Testing eleven moments of four fermion modes

The c are fermion operators, and n = c†c. Does any state have these means?
  (a) ⟨n₁⟩ = 0.9, ⟨n₂⟩ = 0.5, ⟨n₄⟩ = 0.5, ⟨n₁n₃⟩ = 0.2, ⟨n₁n₄⟩ = 0.4, ⟨n₂n₄⟩ = 0.1, ⟨c†₂c₄⟩ = −0.4, ⟨n₁c†₃c₄⟩ = 0.2, ⟨n₂c†₁c₃⟩ = 0, ⟨n₂c†₁c₄⟩ = 0.2, ⟨c†₁c†₂c₄c₃⟩ = 0.2
  (b) ⟨n₁⟩ = 0.8, ⟨n₂⟩ = 0.84, ⟨n₄⟩ = 0.2, ⟨n₁n₃⟩ = 0, ⟨n₁n₄⟩ = 0.16, ⟨n₂n₄⟩ = 0.04, ⟨c†₂c₄⟩ = 0.32, ⟨n₁c†₃c₄⟩ = 0, ⟨n₂c†₁c₃⟩ = 0.32, ⟨n₂c†₁c₄⟩ = 0.16, ⟨c†₁c†₂c₄c₃⟩ = 0
  (c) ⟨n₁⟩ = 0.1, ⟨n₂⟩ = 0.6, ⟨n₄⟩ = 0.8, ⟨n₁n₃⟩ = 0, ⟨n₁n₄⟩ = 0, ⟨n₂n₄⟩ = 0.4, ⟨c†₂c₄⟩ = 0.2, ⟨n₁c†₃c₄⟩ = 0, ⟨n₂c†₁c₃⟩ = −0.1, ⟨n₂c†₁c₄⟩ = 0.2, ⟨c†₁c†₂c₄c₃⟩ = −0.2
  (d) ⟨n₁⟩ = 0.5, ⟨n₂⟩ = 0.2, ⟨n₄⟩ = 0.5, ⟨n₁n₃⟩ = 0.4, ⟨n₁n₄⟩ = 0, ⟨n₂n₄⟩ = 0.1, ⟨c†₂c₄⟩ = 0, ⟨n₁c†₃c₄⟩ = −0.1, ⟨n₂c†₁c₃⟩ = 0, ⟨n₂c†₁c₄⟩ = 0.2, ⟨c†₁c†₂c₄c₃⟩ = 0.2

(a) For A = x₁·n₂ + x₂·c†₂c₄ + x₃·c†₃c₁ + x₄·c†₄c₁ with real x, every state has ⟨A†A⟩ = xᵀMx ≥ 0 (the G condition). Here Mᵢⱼ is the real part of ⟨Oᵢ†Oⱼ⟩, for the operators O in A. The given means are real, so the adjoint of each operator has the same mean:
  M₁₁ = ⟨n₂⟩; M₁₂ = ⟨c†₂c₄⟩; M₁₃ = ⟨n₂c†₁c₃⟩; M₁₄ = ⟨n₂c†₁c₄⟩
  M₂₂ = ⟨n₄⟩ − ⟨n₂n₄⟩; M₂₃ = ⟨c†₁c†₂c₄c₃⟩; M₂₄ = 0
  M₃₃ = ⟨n₁⟩ − ⟨n₁n₃⟩; M₃₄ = −⟨n₁c†₃c₄⟩
  M₄₄ = ⟨n₁⟩ − ⟨n₁n₄⟩
With the given numbers, M = [[0.5, −0.4, 0, 0.2], [−0.4, 0.4, 0.2, 0], [0, 0.2, 0.7, −0.2], [0.2, 0, −0.2, 0.5]]. No principal 2 × 2 minor is negative. Completing squares,
  10xᵀMx = (−2x₁ + 2x₂ + x₃)² + (x₁ + 2x₃ + 2x₄)² + 2(x₃ − 3x₄)² − 17x₄².

The squared forms are independent, so a negative coefficient makes xᵀMx negative for some x, and no state has these means. For example, A = 2n₂ + 2c†₂c₄ − c†₃c₁ − c†₄c₁ demands 2⟨n₁⟩ + 4⟨n₂⟩ + 4⟨n₄⟩ + 8⟨c†₂c₄⟩ − ⟨n₁n₃⟩ − ⟨n₁n₄⟩ − 4⟨n₂n₄⟩ − 2⟨n₁c†₃c₄⟩ − 4⟨n₂c†₁c₃⟩ − 4⟨n₂c†₁c₄⟩ − 4⟨c†₁c†₂c₄c₃⟩ ≥ 0, but 2·0.9 + 4·0.5 + 4·0.5 + 8·(−0.4) − 0.2 − 0.4 − 4·0.1 − 2·0.2 − 4·0.2 − 4·0.2 = −0.4.

(b) With the given numbers, M = [[0.84, 0.32, 0.32, 0.16], [0.32, 0.16, 0, 0], [0.32, 0, 0.8, 0], [0.16, 0, 0, 0.64]]. Completing squares,
  25xᵀMx = 4(2x₁ + x₂)² + (x₁ + 4x₄)² + 4(x₁ + 2x₃)² + 4x₃².

No square has a negative coefficient, which proves nothing by itself. But the means are those of 4|1100⟩ + 2|1001⟩ − 2|0110⟩ − |0101⟩ (created in the order of the modes), of squared norm 25.

(c) With the given numbers, M = [[0.6, 0.2, −0.1, 0.2], [0.2, 0.4, −0.2, 0], [−0.1, −0.2, 0.1, 0], [0.2, 0, 0, 0.1]]. Completing squares,
  10xᵀMx = (2x₁ + x₄)² + (−x₁ − 2x₂ + x₃)² + x₁².

The means pass, and are those of −|1100⟩ − |0110⟩ + 2|0101⟩ + 2|0011⟩, of squared norm 10.

(d) With the given numbers, M = [[0.2, 0, 0, 0.2], [0, 0.4, 0.2, 0], [0, 0.2, 0.1, 0.1], [0.2, 0, 0.1, 0.5]]. Completing squares,
  10xᵀMx = 2(x₁ + x₄)² + (2x₂ + x₃)² + (1/3)(x₃ + 3x₄)² − (1/3)x₃².

No state has these means: A = n₂ − c†₂c₄ + 2c†₃c₁ − c†₄c₁ demands 5⟨n₁⟩ + ⟨n₂⟩ + ⟨n₄⟩ − 2⟨c†₂c₄⟩ − 4⟨n₁n₃⟩ − ⟨n₁n₄⟩ − ⟨n₂n₄⟩ + 4⟨n₁c†₃c₄⟩ + 4⟨n₂c†₁c₃⟩ − 2⟨n₂c†₁c₄⟩ − 4⟨c†₁c†₂c₄c₃⟩ ≥ 0, but 5·0.5 + 0.2 + 0.5 − 4·0.4 − 0.1 + 4·(−0.1) − 2·0.2 − 4·0.2 = −0.1.